Bazley against Temple for masses 3, 1 and 20 and charges −3/4, −1 and 2

In the 3D continuum (ħ = 1), three particles with masses 3, 1 and 20 and charges −3/4, −1 and 2 have
H = p₁²/6 + p₂²/2 + p₃²/40 + 3/(4r₁₂) − 3/(2r₁₃) − 2/r₂₃.
E is the bottom of the spectrum at zero total momentum.

Final and intermediate bounds are rounded outwards (lower ones down, upper ones up), with the masses around a fixed centre rounded up. Gaps come from the printed bounds.

1. Bazley's projection. Since p₃² = (p₁ + p₂)² = 0.6p₁² − 3p₂²/2 + (5/2)(0.4p₁ + p₂)², the kinetic energy is at least that of masses 2.76 and 1.09 around a fixed centre. Without 3/(4r₁₂) the ground state is exp(−4.14r₁₃ − 2.18r₂₃), at −3.105 − 2.18 = −5.285, and the next level is 1.635 higher. That alone gives E ≥ −5.285. The bare ground state has ⟨r₁₂⟩ = 3/8.28 + 3/4.36 − (3·4.14² + 7·4.14·2.18 + 3·2.18²)/(2·6.32³) ≤ 0.7952, so by Cauchy–Schwarz 3/(4r₁₂) is at least (3/4)/0.7952 times its projector. That lifts this one state and leaves the next level where it is.
E ≥ −5.285 + min((3/4)/0.7952, 1.635) ≥ −4.342. It also shows that H's second level is at least −3.65.

2. Screened exponents. For ψ = exp(−3.8r₁₃ − 1.4r₂₃),
Hψ/ψ = −1139/300 − 13/(300r₁₃) − 0.53/r₂₃ + 3/(4r₁₂) − 0.266·cos θ, with θ the angle at 3.
1/r₁₃ has mean and standard deviation 3.8, and 1/r₂₃ has 1.4; cos θ has mean 0 and variance 1/3. These are independent. Particle 2's cloud has the potential 1/r − (1.4 + 1/r)e^(−2.8r), and ⟨1/r₁₂²⟩ = ∫k dk/((1 + k²/57.76)(1 + k²/7.84))².
⟨1/r₁₂⟩ = 3.8·1.4·(3.8² + 3·3.8·1.4 + 1.4²)/5.2³ ≈ 1.224363
⟨1/r₁₂²⟩ = 2·5.32²·16.4/12.48² − 8·5.32⁴·ln(3.8/1.4)/12.48³ ≈ 2.668346, so Var(1/r₁₂) ≈ 1.1693
⟨1/(r₁₂r₁₃)⟩ = 3.8²·1.4·6.6/5.2² ≈ 4.934379, so their covariance is about 0.28180
⟨1/(r₁₂r₂₃)⟩ = 1.4²·3.8·9/5.2² ≈ 2.478994, so their covariance is about 0.76489
⟨cos θ/r₁₂⟩ = 5.32²/5.2³ ≈ 0.20129
H's mean is −1139/300 − (13/300)·3.8 − 0.53·1.4 + (3/4)·1.224363, between −3.786 and −3.785, so E ≤ −3.785. Its variance, about ((13/300)·3.8)² + (0.53·1.4)² + 0.266²/3 + (9/16)·1.1693 − 0.065·0.28180 − 0.795·0.76489 − 0.399·0.20129, is at most 0.5523.
Temple's inequality, mean − variance/(second level − mean), gives E ≥ −3.786 − 0.5523/(3.785 − 3.65) ≥ −7.878.

Result: −4.342 ≤ E ≤ −3.785. Relative to the trial state's total binding, 3.785, the gaps are 39.6% (no repulsion), 14.7% (Bazley) and 108% (Temple, screened exponents). A large basis gives −3.804 (uncertified), 0.538 above the lower bound and 0.019 below the upper. By Eckart's inequality, the ground state's weight in exp(−3.8r₁₃ − 1.4r₂₃) is at least (3.785 − 3.65)/(4.342 − 3.65) ≥ 0.19.

Second case. Three particles with masses 3, 1 and 20 and charges −1, −1 and 3 have
H = p₁²/6 + p₂²/2 + p₃²/40 + 1/r₁₂ − 3/r₁₃ − 3/r₂₃.

1. Bazley's projection. Since p₃² = (p₁ + p₂)² = 2p₁²/3 − 2p₂² + 3((1/3)p₁ + p₂)², the kinetic energy is at least that of masses 2.73 and 10/9 around a fixed centre. Without 1/r₁₂ the ground state is exp(−8.19r₁₃ − 10r₂₃/3), at −12.285 − 5 = −17.285, and the next level is 15/4 higher. That alone gives E ≥ −17.285. The bare ground state has ⟨r₁₂⟩ = 3/16.38 + 3/(20/3) − (3·8.19² + 7·8.19·(10/3) + 3·(10/3)²)/(2·(3457/300)³) ≤ 0.4941, so by Cauchy–Schwarz 1/r₁₂ is at least 1/0.4941 times its projector.
E ≥ −17.285 + min(1/0.4941, 15/4) ≥ −15.262. It also shows that H's second level is at least −13.535.

2. Screened exponents. For ψ = exp(−7.7r₁₃ − 2r₂₃),
Hψ/ψ = −161567/12000 − 29/(600r₁₃) − 0.9/r₂₃ + 1/r₁₂ − 0.77·cos θ, with θ the angle at 3.
1/r₁₃ has mean and standard deviation 7.7, and 1/r₂₃ has 2; cos θ has mean 0 and variance 1/3. These are independent. Particle 2's cloud has the potential 1/r − (2 + 1/r)e^(−4r), and ⟨1/r₁₂²⟩ = ∫k dk/((1 + k²/237.16)(1 + k²/16))².
⟨1/r₁₂⟩ = 7.7·2·(7.7² + 3·7.7·2 + 2²)/9.7³ ≈ 1.84748
⟨1/r₁₂²⟩ = 2·15.4²·63.29/55.29² − 8·15.4⁴·ln(7.7/2)/55.29³ ≈ 6.23126, so Var(1/r₁₂) ≈ 2.8181
⟨1/(r₁₂r₁₃)⟩ = 7.7²·2·11.7/9.7² ≈ 14.7453, so their covariance is about 0.51970
⟨1/(r₁₂r₂₃)⟩ = 2²·7.7·17.4/9.7² ≈ 5.69582, so their covariance is about 2.0009
⟨cos θ/r₁₂⟩ = 15.4²/9.7³ ≈ 0.25985
H's mean is −161567/12000 − (29/600)·7.7 − 0.9·2 + 1.84748, between −13.789 and −13.788, so E ≤ −13.788. Its variance, about ((29/600)·7.7)² + (0.9·2)² + 0.77²/3 + 2.8181 − (29/300)·0.51970 − 1.8·2.0009 − 1.54·0.25985, is at most 2.343.
Temple's inequality, mean − variance/(second level − mean), gives E ≥ −13.789 − 2.343/(13.788 − 13.535) ≥ −23.050.

3. Retuned exponents, aimed at Temple's bound. For ψ = exp(−7.8r₁₃ − 2.13r₂₃),
Hψ/ψ = −14.0428725 − 0.01/r₁₃ − 0.7635/r₂₃ + 1/r₁₂ − 0.8307·cos θ.
1/r₁₃ has mean and standard deviation 7.8, and 1/r₂₃ has 2.13.
⟨1/r₁₂⟩ = 7.8·2.13·(7.8² + 3·7.8·2.13 + 2.13²)/9.93³ ≈ 1.955015
⟨1/r₁₂²⟩ = 2·16.614²·65.3769/56.3031² − 8·16.614⁴·ln(7.8/2.13)/56.3031³ ≈ 6.952466, so Var(1/r₁₂) ≈ 3.1304
⟨1/(r₁₂r₁₃)⟩ = 7.8²·2.13·12.06/9.93² ≈ 15.84957, so their covariance is about 0.60045
⟨1/(r₁₂r₂₃)⟩ = 2.13²·7.8·17.73/9.93² ≈ 6.363031, so their covariance is about 2.1988
⟨cos θ/r₁₂⟩ = 16.614²/9.93³ ≈ 0.28190
H's mean is −14.0428725 − 0.01·7.8 − 0.7635·2.13 + 1.955015, between −13.793 and −13.792, so E ≤ −13.792. Its variance, about (0.01·7.8)² + (0.7635·2.13)² + 0.8307²/3 + 3.1304 − 0.02·0.60045 − 1.527·2.1988 − 1.6614·0.28190, is at most 2.174.
Temple's inequality gives E ≥ −13.793 − 2.174/(13.792 − 13.535) ≥ −22.253.

Result: −15.262 ≤ E ≤ −13.792. Relative to the trial state's total binding, 13.792, the gaps are 25.3% (no repulsion), 10.7% (Bazley), 67.1% (Temple, screened exponents) and 61.3% (Temple, retuned exponents). A large basis gives −13.815 (uncertified). By Eckart's inequality, the ground state's weight in exp(−7.8r₁₃ − 2.13r₂₃) is at least (13.792 − 13.535)/(15.262 − 13.535) ≥ 0.14.